Handy–Bessis bounds for a linear rotor in the potential −25 cos θ − 8 cos²θ, with M = 0

A linear rigid rotor at an angle θ to a field has H = J² + V, with V = −25 cos θ − 8 cos²θ, in units of its rotational constant. Its angular momentum about the field is M = 0, and J is not truncated. Bound the lowest level of this sector, E₀.

Bounds, including derived ones, are rounded outwards (lower ones down, upper ones up). Widths come from the printed numbers.

Let z = cos θ, with a prime for d/dz. The lowest state has no node, so μₜ = ∫zᵗψ dz are the moments of a positive measure. For a test function h, (H − E)h = R with
  R = (z² − 1)h″ + 2zh′ + (−8z² − 25z − E)h.
At E = E₀, ∫Rψ dz = 0. Taking h = zᵗ gives
  −8μₜ₊₂ − 25μₜ₊₁ + [t(t + 1) − E]μₜ − t(t − 1)μₜ₋₂ = 0
With μ₀ = 1, in terms of E and μ₁,
  μ₂ = −0.125E − 3.125μ₁
  μ₃ = (25E + 641μ₁ − 8Eμ₁)/64
  μ₄ = (−128 − 673E + 8E² − 17225μ₁ + 400Eμ₁)/512
  μ₅ = (3200 + 19225E − 400E² + 489089μ₁ − 15896Eμ₁ + 64E²μ₁)/4096
  μ₆ = (−100480 − 581137E + 16664E² − 64E³ − 14829625μ₁ + 599200Eμ₁ − 4800E²μ₁)/32768

Their Hankel matrix must be positive, also when weighted by 1 − z². For instance,
  μ₂ − μ₁² = −0.125E − 3.125μ₁ − μ₁² ≥ 0
  μ₂μ₄ − μ₃² = (16E + 6E² − E³ + 400μ₁ + 250Eμ₁ − 25E²μ₁ + 2468μ₁² + 32Eμ₁² − 8E²μ₁²)/512 ≥ 0
Where that fails, some h has R > 0, which the integral above forbids at E₀. At E = −29,
  h = z² − z + 0.4
  h′ = 2z − 1
  h″ = 2
  R = −8z⁴ − 17z³ + 56.8z² − 41z + 9.6
R is positive for −1 < z < 1. As h > 0 too, the local energy E + R/h exceeds E, and E₀ > −29 (Barta).
At E = −24.7,
  h = z⁶ − z⁵ + z⁴ + 0.1z³ + 0.25z² + 0.013z + 0.037
  h′ = 6z⁵ − 5z⁴ + 4z³ + 0.3z² + 0.5z + 0.013
  h″ = 30z⁴ − 20z³ + 12z² + 0.6z + 0.5
  R = −8z⁸ − 17z⁷ + 83.7z⁶ − 80.5z⁵ + 10.2z⁴ + 17.316z³ − 4.946z² − 1.1779z + 0.4139
R is positive for −1 < z < 1, with minimum 0.0039 at z ≈ 0.769. Also h > 0, so E₀ > −24.7.
At E = −23.6,
  h = −z⁴ + 0.8z² − 0.8z + 0.24
  h′ = −4z³ + 1.6z − 0.8
  h″ = −12z² + 1.6
  R = 8z⁶ + 25z⁵ − 50z⁴ − 13.6z³ + 53.76z² − 26.48z + 4.064
R is positive for −1 < z < 1, with minimum 0.046 at z ≈ 0.870. Here h changes sign at z ≈ 0.452. Kept only where h < 0, so that hR < 0, the test function is a trial state of energy below E, so E₀ < −23.6.
At E = −24.59,
  h = −z⁶ + 0.3z⁴ − 1.3z³ + 0.16z² − 0.25z + 0.018
  h′ = −6z⁵ + 1.2z³ − 3.9z² + 0.32z − 0.25
  h″ = −30z⁴ + 3.6z² − 7.8z + 0.32
  R = 8z⁸ + 25z⁷ − 68.99z⁶ + 2.9z⁵ + 74.597z⁴ − 49.567z³ + 7.4004z² + 0.7025z + 0.12262
R is positive for −1 < z < 1, with minimum 0.0062 at z ≈ 0.912. Here h changes sign at z ≈ 0.0734, so E₀ < −24.59.
The table has the best bounds found as more moments are used, each with an exactly checked h. Diagonalization guides the search for E. The interval's width is relative to the first excitation energy in this sector, E₁ − E₀ ≈ 15.8.

moments up to | matrix size | E₀ | width | seconds
z² | 2 | [−33.1, 17.2] | 3.2 | 0.02
z⁴ | 3 | [−27.5, −13.5] | 0.89 | 0.02
z⁶ | 4 | [−25.13, −23.9] | 0.078 | 0.02
z⁸ | 5 | [−24.689, −24.605] | 0.0053 | 0.02
z¹⁰ | 6 | [−24.6535, −24.6497] | 2.4×10⁻⁴ | 0.03
z¹² | 7 | [−24.65182, −24.65170] | 7.6×10⁻⁶ | 0.05
z¹⁴ | 8 | [−24.6517616, −24.6517591] | 1.6×10⁻⁷ | 0.06

With moments up to z⁶: without the matrix weighted by 1 − z², only E₀ ≤ −13.9 is found.

E₀ is concave in the coefficient of z² in V, with slope ⟨z²⟩. The same method gives E₀ ≥ −26.24904 at −10 and E₀ ≥ −23.070205 at −6. The chords to E₀ ≤ −24.6517591 at −8 put ⟨z²⟩ in [0.7907, 0.7987], and diagonalization gives 0.7948.

Let E* be the lowest level for M = 1. With test functions (1 − z²)^(1/2) h,
  R = (z² − 1)h″ + 4zh′ + (−8z² − 25z + 2 − E)h
  −8μₜ₊₂ − 25μₜ₊₁ + [(t + 1)(t + 2) − E]μₜ − t(t − 1)μₜ₋₂ = 0
  μ₂ = 0.25 − 0.125E − 3.125μ₁
  μ₃ = (−50 + 25E + 673μ₁ − 8Eμ₁)/64
  μ₄ = (1314 − 737E + 8E² − 19225μ₁ + 400Eμ₁)/512
At E = −16.1,
  h = z⁶ + 0.6z⁴ + 0.8z³ + 0.57z² + 0.21z + 0.08
  h′ = 6z⁵ + 2.4z³ + 2.4z² + 1.14z + 0.21
  h″ = 30z⁴ + 7.2z² + 4.8z + 1.14
  R = −8z⁸ − 25z⁷ + 67.3z⁶ − 21.4z⁵ − 26.9z⁴ + 12.95z³ + 2.927z² − 2.159z + 0.308
R is positive for −1 < z < 1, with minimum 0.0077 at z ≈ 0.660. Also h > 0, so E* > −16.1.
At E = −15.9,
  h = −z⁶ − z⁵ − 0.3z⁴ − 1.5z³ − 0.7z² − 0.46z − 0.067
  h′ = −6z⁵ − 5z⁴ − 1.2z³ − 4.5z² − 1.4z − 0.46
  h″ = −30z⁴ − 20z³ − 3.6z² − 9z − 1.4
  R = 8z⁸ + 33z⁷ − 44.5z⁶ − 38.4z⁵ + 59.33z⁴ − 12.67z³ − 3.894z² + 0.601z + 0.2007
R is positive for −1 < z < 1, with minimum 0.0098 at z ≈ 0.401. Here h changes sign at z ≈ −0.175, so E* < −15.9.
Moments up to z¹⁴ put E* in [−15.9902613, −15.9902584], and E* − E₀ in [8.6614978, 8.6615032].